Is Seidl's plan optimal for three electrons with a softened Coulomb repulsion?

On a continuous line, the unit cells from x = 0 to 7 have constant densities ρ = A 0.1, B 0.2, C 0.3, D 0.45, E 0.75, F 0.75, G 0.45. Pairs at distance d repel with w = 1/√(d² + 16). V is the least mean repulsion of any plan, a joint distribution of the 3 positions with density ρ.

Bounds on V are rounded outwards (lower ones down, upper ones up), and percentages come from the printed numbers. Numbers after “at least” are rounded down, and those after “within” up, as is the constant κ.

With ∫xρ = 13.1 and ∫x²ρ = 65.00, the mean d² of a pair is at most (65.00 − 171.61/3) ≈ 7.80, which would need a fixed centre of mass. As w is falling and convex in d², V ≥ 0.614.

The running totals of ρ are 0.1, 0.3, 0.6, 1.05, 1.8, 2.55, 3. Seidl's plan puts particles where they reach t, t + 1 and t + 2, for t uniform in (0, 1), moving linearly through
t | positions | repulsion, at the unrounded positions
0 | 0, 3.89, 5.27 | 0.567
0.05 | 0.5, 4, 5.33 | 0.585
0.1 | 1, 4.07, 5.4 | 0.604
0.3 | 2, 4.33, 5.67 | 0.637
0.55 | 2.83, 4.67, 6 | 0.660
0.6 | 3, 4.73, 6.11 | 0.663
0.8 | 3.44, 5, 6.56 | 0.663
1 | 3.89, 5.27, 7 | 0.663
Integrating over t gives V ≤ 0.6432225. The plan would be optimal if w were convex in d, but w is concave below d ≈ 2.83. The tangent at d = 5.09 stays under w down to 0, and using it on that stretch makes w convex and gives V ≥ 0.6168670. The two differ because neighbours come within 1.34.

A plan on cell centres becomes a continuous one, with the same distances, when all particles slide together across their cells. This one gives V ≤ 0.6416:
probability | cells | d | repulsion, rounded
0.1 | AEF | 4, 5, 1 | 0.1768 + 0.1562 + 0.2425 = 0.5755
0.2 | BEF | 3, 4, 1 | 0.2000 + 0.1768 + 0.2425 = 0.6193
0.05 | CEF | 2, 3, 1 | 0.2236 + 0.2000 + 0.2425 = 0.6661
0.05 | CEG | 2, 4, 2 | 0.2236 + 0.1768 + 0.2236 = 0.6240
0.2 | CFF | 3, 3, 0 | 0.2000 + 0.2000 + 0.2500 = 0.6500
0.05 | DDG | 0, 3, 3 | 0.2500 + 0.2000 + 0.2000 = 0.6500
0.35 | DEG | 1, 3, 2 | 0.2425 + 0.2000 + 0.2236 = 0.6661

For a lower bound, take any plan and round each coordinate up or down at random, independently and without bias, to a mesh of spacing h. That adds a variance of h²/6 on average, so if w″ ≤ κ the repulsion rises by at most κh²/6 for each pair, or κh²/2 in all. Here w″ peaks at d² = 24, and κ = 0.00317 suffices. Whatever the plan, each cell's weight goes equally to its ends, giving node occupations m. So for any potential u on the nodes, the rounded plan costs at least the mesh bound, Σmu + min(repulsion − Σu), minimized over all their configurations. For h = 1, with an optimal u rounded:
x = 0, 1, 2, 3, 4, 5, 6, 7: m = 0.05, 0.15, 0.25, 0.375, 0.6, 0.75, 0.6, 0.225; u = 0, 0.0412, 0.085, 0.1319, 0.1625, 0.1625, 0.1345, 0.0877
Rounded down, Σmu is 0.3967 and the minimum is 0.23721, with particles at 3, 4 and 7.

Finer meshes, with upper bounds from sliding plans across cells of side h (the best of which stands for V in gap/V), give
h | nodes | mesh bound | κh²/2, rounded up | V ≥ | V ≤ | gap/V | time
1 | 8 | 0.6339 | 0.0016 | 0.6323 | 0.6416 | 1.5% | 0.01 s
1/2 | 15 | 0.63636 | 0.00040 | 0.63596 | 0.63821 | 0.35% | 0.01 s
1/4 | 29 | 0.63706 | 0.00010 | 0.63696 | 0.63754 | 0.091% | 0.02 s
1/8 | 57 | 0.637244 | 0.000025 | 0.637219 | 0.637363 | 0.023% | 0.05 s
1/16 | 113 | 0.637289 | 0.000007 | 0.637282 | 0.637320 | 0.0060% | 0.2 s
1/32 | 225 | 0.6373009 | 0.0000016 | 0.6372993 | 0.6373083 | 0.0014% | 1 s

In the finest mesh plan, particles can coincide, and the centre of mass has variance 0.14, against 0.39 in Seidl's. A particle's mean distance to its nearest neighbour, by its cell, is (uncertified)
cell | A | B | C | D | E | F | G
Seidl's plan | 3.49 | 2.70 | 2.03 | 1.53 | 1.37 | 1.37 | 1.53
mesh plan | 4.42 | 3.61 | 2.19 | 0.68 | 0.96 | 0.61 | 2.27

The best of these bounds are 0.6372993 ≤ V ≤ 0.6373083, so Seidl's plan is too high by at least 0.92%. Changing the range in w = 1/√(d² + s), and taking the better of the mesh h = 1/16 and the bounds from Seidl's plan:
s | V ≥ | V ≤ | Seidl's plan | which is
1 | 1.2995 | 1.2996 | 1.2996 | optimal, as the tangent at d = 1.28 leaves w unchanged at all its distances
6.25 | 0.88175 | 0.88185 | 0.88654 | too high by at least 0.53%
42.25 | 0.42830 | 0.42833 | 0.43107 | too high by at least 0.63%
144 | 0.24382 | 0.24384 | 0.24457 | too high by at least 0.29%